Order of two Bloch levels at Γ in a tetragonal lattice with space group P4/ncc

A particle in the infinite continuum has H = −∇² + V, with

V = −0.5 C₁ + 0.3 C₂ + 0.2 C₃ + 0.3 C₄
C₁ = sin x sin y
C₂ = cos 2z
C₃ = sin x sin 2z + sin y sin 2z
C₄ = sin 2x cos y sin z − cos x sin 2y sin z

The coordinates are the phases bᵢ·r of the cell's reciprocal basis, so ∇² = ∂x² + ∂y² + 0.75∂z², with energies in units of ħ²b₁²/2m. Reciprocal vectors G = (h, j, l) have integer entries, and |G|² = h² + j² + 0.75l².

At Bloch vector k = (0, 0, 0), sector A is even under (x, y, z) → (−y, x + π, −z) and (x + π, y + π, −z), and odd under (−x + π, y, z + π). Sector B is odd under (−y + π, −x + π, z + π), (−x + π, y, z + π) and (x + π, y + π, −z). Bound their lowest levels, E_A and E_B, and Δ = E_B − E_A.

Bounds are rounded outwards (lower ones down, upper ones up), and each term in a sum's upper bound is rounded up. Percentages, and bounds on Δ for this V, come from the printed numbers.

Term by term V ≥ −(0.5×1 + 0.3×1 + 0.2×2 + 0.3×2) = −1.8, and subdividing the cell proves V ≥ v = −1.01.

Sector A has symmetrized waves of kinetic energy 0.75, 1.75, 2.75, …, of which six are needed.

function | kinetic energy t | mean square
f₁ = cos z | 0.75 | 1/2
f₂ = sin x sin z + sin y sin z | 1.75 | 1/2
f₃ = sin x sin y cos z | 2.75 | 1/8
f₄ = cos 3z | 6.75 | 1/2
f₅ = sin x sin 3z + sin y sin 3z | 7.75 | 1/2
f₆ = sin 2x cos y sin 2z − cos x sin 2y sin 2z | 8 | 1/4

C₁f₁ = f₃
C₂f₁ = (1/2) f₁ + (1/2) f₄
C₃f₁ = (1/2) f₂ + (1/2) f₅
C₄f₁ = (1/2) f₆
Vf₁ = 0.15 f₁ + 0.1 f₂ − 0.5 f₃ + 0.15 f₄ + 0.1 f₅ + 0.15 f₆

So f₁ has energy θ = 0.75 + 0.15 = 0.9, and squared couplings (after normalization) w₂ = 0.1² = 0.01, w₃ = 0.5²/4 = 0.0625, w₄ = 0.15² = 0.0225, w₅ = 0.1² = 0.01 and w₆ = 0.15²/2 = 0.01125. W = V − v is nonnegative with mean 1.16 in f₁, so Cauchy–Schwarz gives W ≥ |Wf₁⟩⟨Wf₁|/⟨f₁, Wf₁⟩ (Aronszajn). This rank-one term lifts the lowest level of −∇² + v from −0.26 to at least E, for any E between that and the next level, 0.74, at which Σ w/(t + v − E) ≤ 1.16²/(E + 0.26) − 1.16. At E = 0.68 the left side is 0.01/0.06 + 0.0625/1.06 + 0.0225/5.06 + 0.01/6.06 + 0.01125/6.31 ≤ 0.167 + 0.059 + 0.005 + 0.002 + 0.002 = 0.235 and the right is at least 0.271, so E_A ≥ 0.68. V averages 0.15 in f₃, so f₁ + u f₃ has energy (0.9 − 0.25 u + 0.725 u²)/(1 + 0.25 u²), and u = 0.25 gives E_A ≤ 0.87.

Sector B starts at t = 0.75, 1.75, 2.75, …, of which seven are needed.

function | t | mean square
g₁ = sin z | 0.75 | 1/2
g₂ = sin x cos z + sin y cos z | 1.75 | 1/2
g₃ = sin x sin y sin z | 2.75 | 1/8
g₄ = sin 2x cos y − cos x sin 2y | 5 | 1/2
g₅ = sin 3z | 6.75 | 1/2
g₆ = sin x cos 3z + sin y cos 3z | 7.75 | 1/2
g₇ = sin 2x cos y cos 2z − cos x sin 2y cos 2z | 8 | 1/4

C₁g₁ = g₃
C₂g₁ = −(1/2) g₁ + (1/2) g₅
C₃g₁ = (1/2) g₂ − (1/2) g₆
C₄g₁ = (1/2) g₄ − (1/2) g₇
Vg₁ = −0.15 g₁ + 0.1 g₂ − 0.5 g₃ + 0.15 g₄ + 0.15 g₅ − 0.1 g₆ − 0.15 g₇

Here θ = 0.75 − 0.15 = 0.6, and w₂ = 0.1² = 0.01, w₃ = 0.5²/4 = 0.0625, w₄ = 0.15² = 0.0225, w₅ = 0.15² = 0.0225, w₆ = 0.1² = 0.01 and w₇ = 0.15²/2 = 0.01125. Now W has mean 0.86, and E = 0.5 lies between −0.26 and 0.74. The sum is 0.01/0.24 + 0.0625/1.24 + 0.0225/3.49 + 0.0225/5.24 + 0.01/6.24 + 0.01125/6.49 ≤ 0.042 + 0.051 + 0.007 + 0.005 + 0.002 + 0.002 = 0.109, against 0.86²/0.76 − 0.86 ≥ 0.113, so E_B ≥ 0.5. V averages −0.15 in g₃, so g₁ + u g₃ has energy (0.6 − 0.25 u + 0.65 u²)/(1 + 0.25 u²), and u = 0.25 gives E_B ≤ 0.57.

So far −0.37 ≤ Δ ≤ −0.11, which already puts B lower. Now let P project on a sector's n functions of least kinetic energy, listed above or not. Ritz's upper bound ignores the rest. Schur's lower bound keeps the couplings to them, but lowers V to −1.01 among them. Aronszajn's lowers W = V + 1.01 ≥ 0 to WP(PWP)⁻¹PW, and also bounds the second level, which Temple's inequality needs.

sector | n | Ritz (upper) | Schur | Aronszajn | Temple | (upper − best lower)/splitting | time
A | 1 | 0.90 | 0.67 | 0.68 | no bound | 76% | 4 ms
A | 3 | 0.8445 | 0.8347 | 0.8348 | 0.7465 | 3.3% | 4 ms
A | 7 | 0.8379 | 0.8358 | 0.8358 | 0.8125 | 0.72% | 4 ms
A | 16 | 0.8361578 | 0.8361481 | 0.8361481 | 0.8358757 | 0.0033% | 5 ms
A | 36 | 0.83614877 | 0.83614869 | 0.83614869 | 0.83614550 | 2.8×10⁻⁵% | 7 ms
B | 1 | 0.600 | 0.494 | 0.504 | −0.158 | 33% | 4 ms
B | 3 | 0.558 | 0.543 | 0.544 | 0.495 | 4.8% | 4 ms
B | 7 | 0.5502 | 0.5456 | 0.5457 | 0.5241 | 1.6% | 4 ms
B | 17 | 0.5462110 | 0.5462014 | 0.5462015 | 0.5460744 | 0.0033% | 5 ms
B | 39 | 0.54620212 | 0.54620207 | 0.54620207 | 0.54620107 | 1.7×10⁻⁵% | 7 ms

Hence −0.28994670 ≤ Δ ≤ −0.28994657, and B is lower. Among all the levels at this k (uncertified), E_A is band 4 and E_B is band 2.

First-order perturbation theory gives Δ = −0.3. Second order gives 0.9 − 0.01/1 − 0.0625/2 − 0.0225/6 − 0.01/7 − 0.01125/7.25 ≈ 0.85202 for A, which is provably too high, by about 5.5% of |Δ|. For B it gives 0.6 − 0.01/1 − 0.0625/2 − 0.0225/4.25 − 0.0225/6 − 0.01/7 − 0.01125/7.25 ≈ 0.54673, which is provably too high, by about 0.18% of |Δ|.

With λV in place of V, the two unrounded second-order sums predict Δ ≈ −0.3 λ − 0.005294 λ².

λ | predicted | certified Δ
−1 | 0.295 | [0.290, 0.291]
0.25 | −0.0753 | [−0.0752, −0.0751]
0.5 | −0.151 | [−0.151, −0.150]
1 | −0.305 | [−0.290, −0.289]
2 | −0.621 | [−0.401, −0.400]
4 | −1.28 | [−0.246, −0.245]